Bounds on the magnetization curve of the spin-1/2 Heisenberg antiferromagnet on a modulated square-octagon lattice, J = (1/3, 1, 1/4)

Spins 1/2 sit on an infinite square-octagon lattice with a periodic pattern of couplings. Its 2D cell has four sites (A1, A2, B1, B2), and A2(0,−1) is A2 shifted by (0,−1) cells. Each cell's six bonds form three symmetry classes:
class 1, J₁ = 1/3: A1–A2(0,−1) (making dimers)
class 2, J₂ = 1: A1–B1, A1–B2, A2–B1, A2–B2 (making squares)
class 3, J₃ = 1/4: B1–B2(−1,0) (making dimers)
H = Σ J Sᵢ·Sⱼ − h Σ Sᶻᵢ counts each bond once, with ħ = 1. Bound the ground-state energy per site e at every h ≥ 0, and the field h* at which all spins become polarized.

Decimal bounds and ranges are rounded outwards (lower ends down, upper ends up). Gaps come from the rounded bounds.

Let c₁, c₂, c₃ be the mean of ⟨S·S⟩ over each class, and m that of ⟨Sᶻ⟩, which by site letter is m = (1/2)m(A) + (1/2)m(B). Then e = (1/12)c₁ + c₂ + (1/16)c₃ − hm. A piece with total spin T has Tᶻ ≤ T, so any rising line under its levels, plotted against T, is an operator inequality in Tᶻ. Averaged over the piece's symmetry copies, it holds for these means in any state. S₁, S₂, … are a piece's spins as listed, and a sum of spins shares its letter with its quantum number.

The bond A1–A2(0,−1) has levels −3/4, 1/4 at T = 0, 1, so c₁ ≥ max[−3/4, 2m(A) − 3/4].
The bond A1–B1 likewise gives c₂ ≥ max[−3/4, m(A) + m(B) − 3/4].
The bond B1–B2(−1,0) likewise gives c₃ ≥ max[−3/4, 2m(B) − 3/4].
(a) On the square {A1, A2, B1, B2} (opposite corners first), K = S₁+S₂, L = S₃+S₄ and T = K+L give K·L = (1/2)T(T+1) − (1/2)L(L+1) − (1/2)K(K+1). Its lowest level for each T is −2, −1, 1 at T = 0, 1, 2, and Tᶻ averages to 2m(A) + 2m(B). So
  4c₂ ≥ max[−2, 2m(A) + 2m(B) − 2, 4m(A) + 4m(B) − 3].
(b) On the three-arm star {A1, B1, B2, A2(0,−1)}, K = S₂+S₃+S₄ and T = S₁+K give S₁·K = (1/2)T(T+1) − (1/2)K(K+1) − 3/8. Its lowest level for each T is −3/4, −5/4, 3/4 at T = 0, 1, 2, and Tᶻ averages to 2m(A) + 2m(B). So
  c₁ + 2c₂ ≥ max[−5/4, 4m(A) + 4m(B) − 13/4].
(c) The three-arm star {B1, A1, A2, B2(−1,0)} has the levels of (b), and Tᶻ averages to 2m(A) + 2m(B). So
  2c₂ + c₃ ≥ max[−5/4, 4m(A) + 4m(B) − 13/4].

Minimizing e under these, with c₁ ≤ 1/4, c₂ ≤ 1/4, c₃ ≤ 1/4, |m(A)| ≤ 1/2 and |m(B)| ≤ 1/2, gives a broken line:
h | optimal c₁, c₂, c₃ | optimal m(A), m(B) | e ≥
0 to 17/24 | −1/4, −1/2, −1/4 | −1/4, 1/4 | −103/192
17/24 to 29/24 | −1/2, −3/8, −1/2 | 1/8, 1/8 | −43/96 − (1/8)h
29/24 to 7/3 | −3/4, −1/4, 1/4 | 0, 1/2 | −19/64 − (1/4)h
above 7/3 | 1/4, 1/4, 1/4 | 1/2, 1/2 | 55/192 − (1/2)h
As e is concave in h, and its slope is at least −1/2, only the corners need proof, each by a positive combination of the inequalities:
  h = 0: e = (17/24)c₂ + (1/12)(c₁ + 2c₂) + (1/16)(2c₂ + c₃) ≥ −17/48 − 5/48 − 5/64 = −103/192
  h = 17/24: e = (17/48)(2c₂ − m(A) − m(B)) + (1/12)(c₁ + 2c₂) + (1/16)(2c₂ + c₃) ≥ −17/48 − 5/48 − 5/64 = −103/192
  h = 29/24: e = (1/16)(c₁ − 2m(A)) + (1/16)(c₃ − 2m(B)) + (23/48)(2c₂ − m(A) − m(B)) + (1/48)(c₁ + 2c₂) ≥ −3/64 − 3/64 − 23/48 − 5/192 = −115/192
  h = 7/3: e = (1/24)(−m(B)) + (1/12)(c₁ − 2m(A)) + (c₂ − m(A) − m(B)) + (1/16)(c₃ − 2m(B)) ≥ −1/48 − 1/16 − 3/4 − 3/64 = −169/192

Trial states give upper bounds. In the cone state the spins have azimuth 0° at A1, 0° at A2, 180° at B1, 180° at B2, advancing by 180° and 180° per cell along the axes, and one polar angle θ. So e ≤ −(55/192) sin²θ + (55/192) cos²θ − (1/2)h cos θ, which is least at cos θ = (24/55)h, up to 1.
State 1 has each class-2 square at its lowest level with T = Tᶻ = 0: c₁ = 0, c₂ = −1/2, c₃ = 0 and m = 0, so e ≤ −1/2.
State 2 has each class-2 square at its lowest level with T = Tᶻ = 1, shared equally by its sites: c₁ = 1/16, c₂ = −1/4, c₃ = 1/16 and m = 1/4, so e ≤ −185/768 − (1/4)h.
State 3 has all spins up: c₁ = 1/4, c₂ = 1/4, c₃ = 1/4 and m = 1/2, so e ≤ 55/192 − (1/2)h.

The pieces are added one at a time below. Gaps are relative to 0.500, the size of the trial energy at h = 0. The last column is what the inequalities allow once e is at most the trial energy, before that is rounded.
h | e ≥ from bonds | with (a) | with (b) | with (c) | e ≤ | gap | m over its saturated value
0 | −0.860 | −0.610 | −0.568 | −0.537 | −0.500 (state 1) | 7.4% | ≤ 0.11
0.5 | −0.860 | −0.610 | −0.568 | −0.537 | −0.500 (state 1) | 7.4% | ≤ 0.28
1 | −0.860 | −0.610 | −0.582 | −0.573 | −0.500 (state 1) | 15% | ≤ 0.58
1.5 | −0.860 | −0.672 | −0.672 | −0.672 | −0.615 (state 2) | 11% | 0.20 to 0.64
2 | −0.860 | −0.797 | −0.797 | −0.797 | −0.740 (state 2) | 11% | 0.35 to 0.84

Above h = 7/3 the lower bound equals the polarized state's energy, so h* ≤ 7/3. The cone is lower than that state up to h = 55/24. So 2.291 ≤ h* ≤ 2.334.